A gap by homotopy, when a simple bound is too crude: 4 electrons in 5 orbitals of the cation CB[NH3+] with its B–N bond stretched to 2.55 Å

The cation CH₇BN⁺ (SMILES CB[NH3+]), with its B–N bond stretched from 1.53 to 2.55 Å. Its heavy atoms lie in the xy plane. Bond lengths in Å: C–B 1.53. We keep 4 electrons in 5 localized RHF/cc-pVDZ orbitals, and freeze the other 20. Filled in the mean field: 1 = σ(C–B), 2 = sp(N). Empty: 3 = pz(B), 4 = p(B), 5 = σ*(C–B).
H = Σ h_pq E_pq + ½ Σ (pq|rs) (E_pq E_rs − δ_qr E_ps), where E_pq = a†_p↑ a_q↑ + a†_p↓ a_q↓. It is defined by these rounded integrals, in millihartree, with h_pq = h_qp and (pq|rs) = (qp|rs) = (rs|pq). Any others are small, and are set to zero.
h11 = −2046, h22 = −1813, h33 = −1400, h44 = −1467, h55 = −1083, h12 = −17, h14 = −25, h15 = 25, h24 = 11, h25 = 11, h45 = 133
(11|11) = 674, (11|22) = 220, (11|33) = 426, (11|44) = 404, (11|55) = 592, (22|22) = 647, (22|33) = 244, (22|44) = 352, (22|55) = 223, (33|33) = 479, (33|44) = 423, (33|55) = 413, (44|44) = 485, (44|55) = 396, (55|55) = 569
(12|12) = 3, (13|13) = 31, (14|14) = 27, (15|15) = 130, (23|23) = 3, (24|24) = 71, (25|25) = 5, (34|34) = 27, (35|35) = 34, (45|45) = 32
(11|12) = −12, (11|14) = −18, (11|15) = 33, (11|24) = 56, (11|25) = −22, (11|45) = 2, (22|12) = 7, (22|14) = 23, (22|15) = −30, (22|24) = −116, (22|25) = 23, (22|45) = −28, (33|12) = 2, (33|14) = −2, (33|15) = −68, (33|24) = 59, (33|25) = −9, (33|45) = 6, (44|12) = 7, (44|14) = 12, (44|15) = −71, (44|24) = 43, (44|25) = −4, (44|45) = −7, (55|12) = −9, (55|14) = −8, (55|15) = 45, (55|24) = 54, (55|25) = −21
(12|14) = 7, (12|15) = −9, (12|24) = 2, (12|25) = −1, (12|45) = −7, (13|23) = 4, (13|34) = 8, (13|35) = −30, (14|15) = −7, (14|24) = 2, (14|25) = −5, (14|45) = −26, (15|24) = −14, (15|25) = −4, (15|45) = 4, (23|34) = 8, (23|35) = −4, (24|25) = −13, (24|45) = 3, (25|45) = 6, (34|35) = −8

The aim is a proved window on the lowest singlet level of one symmetry, starting from an operator below H whose levels can be written down. The exact low levels and their states were computed first, by diagonalization. No proof relies on them, but they were used to pose the problem, and help to choose the symmetry, where to start, which bounds to try or keep and when to stop. A ket such as |2u0d0⟩ is the normalized, spin-adapted configuration with those occupations n1, n2, …, where u and d are single electrons that raise and lower the running spin by ½ (Condon–Shortley phases, creators in orbital order). Numbers are shown rounded, so 0.00 need not be exactly zero, and bounds are rounded outwards. Any number whose inputs aren't all shown comes from unrounded values, and a list of the lowest or largest may stop within a tie.

Setting up
Every term of H conserves the parity of n3. E₁ ≤ E₂ ≤ … are the levels of H on the 30 singlet configurations of 4 electrons with n3 even.
Measure energies from ⟨22000|H|22000⟩ = 2h11 + 2h22 + (11|11) + (22|22) + 4(11|22) − 2(12|12) = −2·2046 − 2·1813 + 674 + 647 + 4·220 − 2·3 = −5523. The mean field of |22000⟩, F_pq = h_pq + Σ_r n_r [(pq|rr) − ½(pr|rq)], has F11 = −935, F22 = −729, F33 = −94, F44 = −53, F55 = 412, F12 = −22 and F45 = 101, with the rest at most 1 in size.
The lowest diagonal energies:
  |22000⟩ at 0
  ⟨2u0d0|H|2u0d0⟩ = F44 − F22 − (22|44) + 2(24|24) = −53 + 729 − 352 + 2·71 = 466 (sp(N) → p(B))
  ⟨u20d0|H|u20d0⟩ = F44 − F11 − (11|44) + 2(14|14) = −53 + 935 − 404 + 2·27 = 532 (σ → p(B))
  ⟨ud020|H|ud020⟩ = 2F44 − F11 − F22 + (44|44) + (11|22) − 2(11|44) − 2(22|44) + (12|12) + (14|14) + (24|24) = −2·53 + 935 + 729 + 485 + 220 − 2·404 − 2·352 + 3 + 27 + 71 = 852 (σ sp(N) → p(B)²)
  |ud200⟩ at 872, |2u00d⟩ at 928

A trial state for E₁
Let ψ be the normalized lowest state in a trial space of selected configurations, with the mean μ (an upper bound), the residual r = (H − μ)ψ and the variance σ² = |r|². Select |22000⟩. Then μ = 0.0 and σ² = 24800. Adding a configuration f, with residual r and Δ = H_ff − μ, should lower μ by the second-order gain √(Δ²/4 + r²) − Δ/2 ≈ r²/Δ. Each addition cancels its share of σ², but brings new residuals.
Candidates to add:
  |20020⟩ (sp(N)² → p(B)²): r = 71, Δ = 1218, gain 4.1, share 20%
  |02200⟩: r = 31, Δ = 1193, gain 0.80, share 4%
  |02020⟩: r = 27, Δ = 1361, gain 0.54, share 3%
  |02002⟩ (σ² → σ*²): r = 130, Δ = 1829, gain 9.2, share 68%
Add |20020⟩ and |02002⟩, the best two of these for μ. Then μ = −13.27 and σ² = 3610. If the first level is E and the second is at least β > μ, then ⟨(H − E)(H − β)⟩ ≥ 0 gives Temple's bound E ≥ μ − σ²/(β − μ), whose last term is the loss.

Dropping every square
For any occupations ν, put ρ_pp = n_p − ν_p and, for p < q, ρ_pq = E_pq + E_qp. With a and b running over these pairs, H = c + Σ u_a ρ_a + W, where W = ½ Σ (a|b) ρ_a ρ_b and u_pq = h_pq + Σ_r [ν_r (pq|rr) − ½(pr|rq)]. Any part of W with a positive definite matrix is a sum of squares and can be dropped, as in Onsager's argument.
Take ν from |22000⟩, so that u_pq = F_pq + ½ Σ_r (ν_r − 1)(pr|rq):
  u11 = −935 + ½(674 + 3 − 31 − 27 − 130) = −690.5
  u22 = −729 + ½(3 + 647 − 3 − 71 − 5) = −443.5
  u33 = −94 + ½(31 + 3 − 479 − 27 − 34) = −347
  u44 = −53 + ½(27 + 71 − 27 − 485 − 32) = −276
  u55 = 412 + ½(130 + 5 − 34 − 32 − 569) = 162
  u15 = −1 + ½(33 − 1 + 30 + 26 − 45) = 20.5
  u24 = 0 + ½(7 − 116 − 8 − 43 − 6) = −83
  u12 = −25.5, u14 = −19, u25 = 17, u45 = 98.5
There W has the mean ½ Σ (pq|pq)⟨ρ_pq²⟩ = 31 + 27 + 130 + 3 + 71 + 5 = 267, so c = −267. The matrix (a|b) is positive definite, by an exact check, so W ≥ 0. That leaves the one-electron operator 2001 + Σ u_pq E_pq. Rotating the orbitals within each symmetry to diagonalize u turns its diagonal into −696.0, −477.3, −347.0, −258.1 and 183.4. The lowest fillings in this sector:
  22000, one singlet: 2001 − 2·696.0 − 2·477.3 = −345.6
  21010, one singlet: −345.62 + 477.28 − 258.12 = −126.5
  20200, one singlet: −345.62 + 2·477.28 − 2·347.0 = −85.1
  12010, one singlet: −345.6 + 696.0 − 258.1 = 92.3
  20020, one singlet: −345.6 + 2·477.28 − 2·258.12 = 92.7
  11200, one singlet: −345.6 + 696.0 + 477.3 − 2·347.0 = 133.7
  11020, one singlet: −345.62 + 696.03 + 477.28 − 2·258.12 = 311.45
  21001, one singlet: −345.6 + 477.3 + 183.4 = 315.1
So E₁ ≥ −346, E₂ ≥ −127, E₆ ≥ 133 and E₇ ≥ 311. With β = −127, which isn't above μ, there's no bound yet.

Putting the squares back gradually
Call that one-electron operator B. As V = H − B ≥ 0, every level of H(s) = B + sV rises with s. So start from a level of B that is high enough, and raise s, so that the level below rises towards it. A lower bound on that level there holds for all larger s, which leaves one level fewer to follow (Goerisch's and Plum's homotopy).
The eigenvalues θ₁ ≤ θ₂ ≤ … of H in a trial space of selected configurations (Ritz values) bound the levels from above. Their unit vectors φ_k, with the largest coefficient positive, have residuals r_k = (H − θ_k)φ_k outside that space. Lehmann's bound is Temple's for m states at once. If level m + 1 is at least β > θ_m, then levels 1 to m are at least the eigenvalues, in order, of the matrix L_kl = θ_k δ_kl − r_k·r_l/√((β − θ_k)(β − θ_l)). For every s, select the 26 configurations with at most three electrons moved from |22000⟩. Each bound is L's top eigenvalue. At each stage, scan all the remaining s up to 1, in steps of 0.02, and take the one with the highest bound plus 15s, which favours long steps. The rows show that s, up to two others near it and the one nearest the estimate. The homotopy was run from each of B's levels 3 to 8, in each of two trial spaces. The run below was picked, among those of at most four stages that raise s at least twice, for a wide gap at a low cost.
At s = 0, θ₆ = 135 belongs to 0.88|ud200⟩ + 0.38|u02d0⟩ + …, in which ⟨V⟩ = 1056. So it should reach β = 311 near s = 176/1056 = 0.17. From the scan:
  s = 0.06: θ₆ = 195.5, L66 = 195.45 − 307/116 = 192.8, level 6 ≥ 192
  s = 0.14: θ₆ = 268.5, L66 = 268.5 − 114/42.5 = 265.8, level 6 ≥ 265
  s = 0.16: θ₆ = 285.8, L66 = 285.8 − 108/25.2 = 281.5, level 6 ≥ 281
  s = 0.18: θ₆ = 302.9, L66 = 302.91 − 116.5/8.09 = 288.5, level 6 ≥ 288
Take s = 0.18, so E₆ ≥ 288.
At s = 0.18, θ₅ = 237 belongs to 0.90|20020⟩ − 0.27|200ud⟩ + …, in which ⟨V⟩ = 947. So it should reach β = 288 near s = 0.18 + 51/947 = 0.23. From the scan:
  s = 0.18: θ₅ = 236.9, L55 = 236.9 − 444/51.1 = 228.2, level 5 ≥ 228
  s = 0.2: θ₅ = 256.2, L55 = 256.2 − 559/31.8 = 238.6, level 5 ≥ 238
  s = 0.24: θ₅ = 296.3, too far
Take s = 0.2, so E₅ ≥ 238.
At s = 0.2, θ₄ = 206 belongs to 0.92|20200⟩ + 0.36|ud200⟩ + …, in which ⟨V⟩ = 1393. So it should reach β = 238 near s = 0.2 + 32/1393 = 0.22. From the scan:
  s = 0.2: θ₄ = 205.9, L44 = 205.9 − 567/32.1 = 188.2, level 4 ≥ 188
  s = 0.22: θ₄ = 233.5, L44 = 233.475 − 668.8/4.525 = 85.7, the other entries lift the top eigenvalue to 190.9, level 4 ≥ 190
Take s = 0.22, so E₄ ≥ 190. There θ₃ = 190.9 leaves no room for another step, but the same matrix gives E₃ ≥ 85.
At s = 0.22, θ₂ = 24 belongs to 0.89|2u0d0⟩ − 0.33|22000⟩ + …, in which ⟨V⟩ = 576. So it should reach β = 85 near s = 0.22 + 61/576 = 0.33. From the scan:
  s = 0.3: θ₂ = 67.4, L22 = 67.4 − 9.81/17.6 = 66.8, level 2 ≥ 66
  s = 0.32: θ₂ = 77.5, L22 = 77.51 − 5.10/7.49 = 76.8, level 2 ≥ 76
  s = 0.34: θ₂ = 87.4, too far
Take s = 0.32, so E₂ ≥ 76.

Closing the window on E₁
With β = 76, E₁ ≥ −13.27 − 3610/89.3 = −54. From here, aim for a window of at most 2 on E₁.

Improving the trial state for E₁
The largest |r| are 29 on |200ud⟩, 28 on |02200⟩ and 24 on |02020⟩. Totals above each cut:
  above 20: three configurations, gain 1.6, share 63%
  above 10: eight configurations, gain 2.6, share 96%
  above 3: 11 configurations, gain 2.7, share 99.1%
  above 2: 14 configurations, gain 2.7, share 99.7%
This step's goal is to bring the window on E₁ below 1.8. Of the cuts on |r| that were tried (20, 10, 5 and 3), take the highest that meets the goal. Add all above 5, and then any whose new residuals are above it, which takes the trial space from three to 16 configurations. Then μ = −16.10 and σ² = 59.1. So E₁ ≥ −16.10 − 59.1/92.1 = −16.75.

Result
So E₁ lies in [−16.75, −16.1], a window of 0.65. Diagonalization gives E₁ = −16.156 and E₂ = 361 (computed).

A second case: 4 electrons in a triplet, with the same Hamiltonian

The aim is a proved window on the lowest triplet level of one symmetry, starting from an operator below H whose levels can be written down. Again the exact levels and states were used to pose the problem, and help to choose the symmetry, where to start, which bounds to try or keep and when to stop.

Setting up
Every term of H conserves the parity of n3. E₁ ≤ E₂ ≤ … are the levels of H on the 21 triplet configurations of 4 electrons with n3 even.
Measure energies from ⟨2u0u0|H|2u0u0⟩ = 2h11 + h22 + h44 + (11|11) + 2(11|22) + 2(11|44) + (22|44) − (12|12) − (14|14) − (24|24) = −2·2046 − 1813 − 1467 + 674 + 2·220 + 2·404 + 352 − 3 − 27 − 71 = −5199. The mean field of |2u0u0⟩ has F11 = −763, F22 = −736, F33 = 73, F44 = −127, F55 = 571.5, F12 = −19.5, F14 = −15, F15 = −29.5, F24 = 79.5, F25 = −18 and F45 = 119.
The lowest diagonal energies:
  |2u0u0⟩ at 0
  ⟨u20u0|H|u20u0⟩ = F22 − F11 + ½(22|22) − (11|22) + ½(12|12) − ½(14|14) + ½(24|24) = −736 + 763 + ½·647 − 220 + ½·3 − ½·27 + ½·71 = 154 (σ → sp(N))
  |u200u⟩ at 431
  ⟨uu020|H|uu020⟩ = F44 − F11 + ½(44|44) − (11|44) − ½(12|12) + ½(14|14) + ½(24|24) = −127 + 763 + ½·485 − 404 − ½·3 + ½·27 + ½·71 = 522 (σ → p(B))
  |uu200⟩ at 542

A trial state for E₁
Select |2u0u0⟩. Then μ = 0.0 and σ² = 38850.
Candidates to add:
  |2u00u⟩ (p(B) → σ*): r = 129, Δ = 594, gain 27, share 43%
  |u20u0⟩: r = 15, Δ = 154, gain 1.4, share 0.6%
  |uu0ud⟩: r = −49.7, Δ = 932, gain 2.6, share 6%
  |0u0u2⟩ (σ² → σ*²): r = 130, Δ = 1804, gain 9.3, share 44%
Add |2u00u⟩ and |0u0u2⟩, the best two of these for μ. Then μ = −35.4 and σ² = 4290.

Dropping every square
Take ν from |2u0u0⟩, so that u_pq = F_pq + ½ Σ_r (ν_r − 1)(pr|rq):
  u11 = −763 + ½(674 − 31 − 130) = −506.5
  u22 = −736 + ½(3 − 3 − 5) = −738.5
  u33 = 73 + ½(31 − 479 − 34) = −168
  u44 = −127 + ½(27 − 27 − 32) = −143
  u55 = 571.5 + ½(130 − 34 − 569) = 335
  u12 = −25.5, u14 = −30, u15 = −20.5, u24 = 76, u25 = −10, u45 = 119.5
There W has the mean ½ Σ (pq|pq)⟨ρ_pq²⟩ = ½·3 + 31 + ½·27 + 130 + ½·3 + ½·5 + ½·27 + ½·32 = 209.5, so c = −209.5. The matrix (a|b) is positive definite, by an exact check, so W ≥ 0. That leaves the one-electron operator 1685 + Σ u_pq E_pq. Rotating the orbitals within each symmetry to diagonalize u turns its diagonal into −507.5, −750.6, −168.0, −159.0 and 364.1. The lowest fillings in this sector:
  12010, one triplet: 1685 − 507.5 − 2·750.6 − 159.0 = −482.7
  21010, one triplet: −482.7 − 507.55 + 750.6 = −239.65
  12001, one triplet: −482.7 + 159.0 + 364.1 = 40.4
  11200, one triplet: −482.71 + 750.6 − 2·168.0 + 158.96 = 90.85
  11020, one triplet: −482.7 + 750.6 − 159.0 = 108.9
So E₁ ≥ −483, E₂ ≥ −240, E₃ ≥ 40 and E₄ ≥ 90. With β = −240, which isn't above μ, there's no bound yet.

Putting the squares back gradually
For every s, select the 18 configurations with at most two electrons moved from |2u0u0⟩. The homotopy was run from each of B's levels 3 to 8. The run below was picked, among those of at most four stages that raise s at least twice, for a wide gap at a low cost.
At s = 0, θ₃ = 40 belongs to 0.95|u200u⟩ + 0.23|u20u0⟩ + …, in which ⟨V⟩ = 441. So it should reach β = 90 near s = 50/441 = 0.11. From the scan:
  s = 0.02: θ₃ = 49.2, L33 = 49.2 − 0.0180/40.8 = 49.2, level 3 ≥ 49
  s = 0.1: θ₃ = 84.2, L33 = 84.18 − 0.584/5.82 = 84.1, level 3 ≥ 84
  s = 0.12: θ₃ = 92.9, too far
Take s = 0.1, so E₃ ≥ 84.
At s = 0.1, θ₂ = −218 belongs to 0.97|2u0u0⟩ − 0.23|2u00u⟩ + …, in which ⟨V⟩ = 218. So it should reach β = 84 near s = 0.1 + 302/218 = 1.49. From the scan:
  s = 0.86: θ₂ = 36.6, L22 = 36.6 − 5.16/47.4 = 36.5, level 2 ≥ 36
  s = 0.94: θ₂ = 82.5, L22 = 82.47 − 12.4/1.53 = 74.4, level 2 ≥ 74
  s = 0.96: θ₂ = 93.9, too far
  s = 1: θ₂ = 116.8, too far
Take s = 0.94, so E₂ ≥ 74.

Closing the window on E₁
With β = 74, E₁ ≥ −35.4 − 4285/109.4 = −74.6. From here, aim for a window of at most 10 on E₁.

Improving the trial state for E₁
The largest |r| are 49 on |uu0ud⟩, 28 on |0u2u0⟩ and 14 on |ud0uu⟩. Totals above each cut:
  above 30: one configuration, gain 2.5, share 56%
  above 20: two configurations, gain 3.1, share 75%
  above 10: six configurations, gain 4.7, share 91%
  above 5: 11 configurations, gain 4.9, share 99%
This step's goal is to bring the window on E₁ below 9.2. Of the cuts on |r| that were tried (30, 20 and 10), take the highest that meets the goal. Add all above 20, which takes the trial space from three to five configurations. Then μ = −38.5 and σ² = 908. So E₁ ≥ −38.48 − 908/112.5 = −46.6.

Result
So E₁ lies in [−46.6, −38.4], a window of 8.2. Diagonalization gives E₁ = −40.41 and E₂ = 117 (computed).